Spectral gap of a quantum graph with twelve vertices and 18 wires

The wires are BD, CJ, CK, DF, EG, FI, JL of length 1; BH, DG, FK of length 2; AB, AC, AG, AI, BE, EH, HK, IJ of length 3. The Hamiltonian is −d²/dx², with ψ continuous and outgoing slopes that add up to zero at each vertex, so λ₁ = 0. Bound the gap λ₂. Which wire's length matters most?

Bounds are rounded outwards (lower ones down, upper ones up). Percentages and ratios come from the printed bounds.

Cutting JL disconnects the graph, so rearrangement compares it only with an interval of the same length 37 (Nicaise): λ₂ ≥ π²/1369 ≥ 0.00720.

From above, take ψ linear on each wire, with A = 1, B = −5, C = 7, D = −3, E = −8, F = 2, G = −6, H = −5, I = 5, J = 10, K = 4, L = 11.

wire | ℓ | ∫ψ′² | ∫ψ | ∫ψ²
AB | 3 | 12 | −6 | 21
AC | 3 | 12 | 12 | 57
AG | 3 | 49/3 | −15/2 | 31
AI | 3 | 16/3 | 9 | 31
BD | 1 | 4 | −4 | 49/3
BE | 3 | 3 | −39/2 | 129
BH | 2 | 0 | −10 | 50
CJ | 1 | 9 | 17/2 | 73
CK | 1 | 9 | 11/2 | 31
DF | 1 | 25 | −1/2 | 7/3
DG | 2 | 9/2 | −9 | 42
EG | 1 | 4 | −7 | 148/3
EH | 3 | 3 | −39/2 | 129
FI | 1 | 9 | 7/2 | 13
FK | 2 | 2 | 6 | 56/3
HK | 3 | 27 | −3/2 | 21
IJ | 3 | 25/3 | 45/2 | 175
JL | 1 | 1 | 21/2 | 331/3
all | 37 | 309/2 | −7 | 1000

With its mean removed, λ₂ ≤ (309/2)/(1000 − (−7)²/37) = 3811/24634 ≤ 0.1548.

On all such functions, ∫ψ′² − 0.15∫ψ² has the diagonal (0.7333, 1.717, 2.083, 2.3, 1.317, 2.3, 1.533, 0.7667, 1.317, 2.083, 1.533, 0.95) and the off-diagonals −1.025 for ℓ = 1, −0.55 for ℓ = 2 and −0.4083 for ℓ = 3. Of its pivots 0.733, 1.49, 1.82, 1.58, 1.15, 1.61, −0.694, 1.77, 0.854, 1.33, 0.916, 0.033, one is negative, so these functions' gap exceeds 0.15. The rest of a general ψ vanishes at the vertices, adds its energy without a cross term, and costs at least π²/9. By Cauchy–Schwarz, 1/λ₂ ≤ 1/0.15 + 9/π², so λ₂ ≥ 0.1319. Dividing the wires into equal elements, the same two arguments give:

length | nodes | lower | upper | width/upper | time
1 | 31 | 0.1428 | 0.1450 | 1.5% | 2 ms
1/2 | 68 | 0.14311 | 0.14364 | 0.37% | 5 ms
1/4 | 142 | 0.14318 | 0.14332 | 0.098% | 20 ms
1/8 | 290 | 0.143197 | 0.143230 | 0.023% | 80 ms

On a wire of length ℓ, a solution of energy k² is fixed by its end values, which allows an exact count. The number of levels below k² is Σ⌊kℓ/π⌋ plus the number of negative Gaussian pivots of the vertex matrix with diagonal Σ cot kℓ and off-diagonals −1/sin kℓ.

Here every kℓ is below π, so only the pivots count.

k | pivots, A to L | count
0.37842 | 1.86, 3.85, 4.73, 4.14, 2.97, 4.23, −2.32, 4.22, 2.16, 3.41, 2.34, 4.2×10⁻⁵ | 1
0.37843 | 1.86, 3.85, 4.73, 4.14, 2.97, 4.23, −2.32, 4.22, 2.16, 3.41, 2.34, −0.00016 | 2

The count alone gives 0.1432016 ≤ λ₂ ≤ 0.1432093, and its lower bound is 20 times the first one.

Shortening a wire cannot lower λ₂. Here each in turn loses a length of 1/2.

wire | trial ψ at its vertices | new λ₂ ≥ | new λ₂ ≤ | change of midpoint
HK | −5, 4 | 0.14856 | 0.14857 | +3.7%
AG | 1, −6 | 0.14638 | 0.14639 | +2.2%
AB | 1, −5 | 0.14556 | 0.14557 | +1.6%
AC | 1, 7 | 0.14668 | 0.14669 | +2.4%
DF | −3, 2 | 0.15474 | 0.15475 | +8.1%
IJ | 5, 10 | 0.14936 | 0.14937 | +4.3%
AI | 1, 5 | 0.14510 | 0.14511 | +1.3%
BE | −5, −8 | 0.14697 | 0.14698 | +2.6%
CJ | 7, 10 | 0.15100 | 0.15101 | +5.4%
CK | 7, 4 | 0.14961 | 0.14962 | +4.5%
DG | −3, −6 | 0.14560 | 0.14561 | +1.7%
EH | −8, −5 | 0.14712 | 0.14713 | +2.7%
FI | 2, 5 | 0.14867 | 0.14868 | +3.8%
BD | −5, −3 | 0.14670 | 0.14671 | +2.4%
EG | −8, −6 | 0.14798 | 0.14799 | +3.3%
FK | 2, 4 | 0.14433 | 0.14434 | +0.79%
JL | 10, 11 | 0.14980 | 0.14981 | +4.6%
BH | −5, −5 | 0.14501 | 0.14502 | +1.3%

Among these, the largest rise is 8.1%, for DF.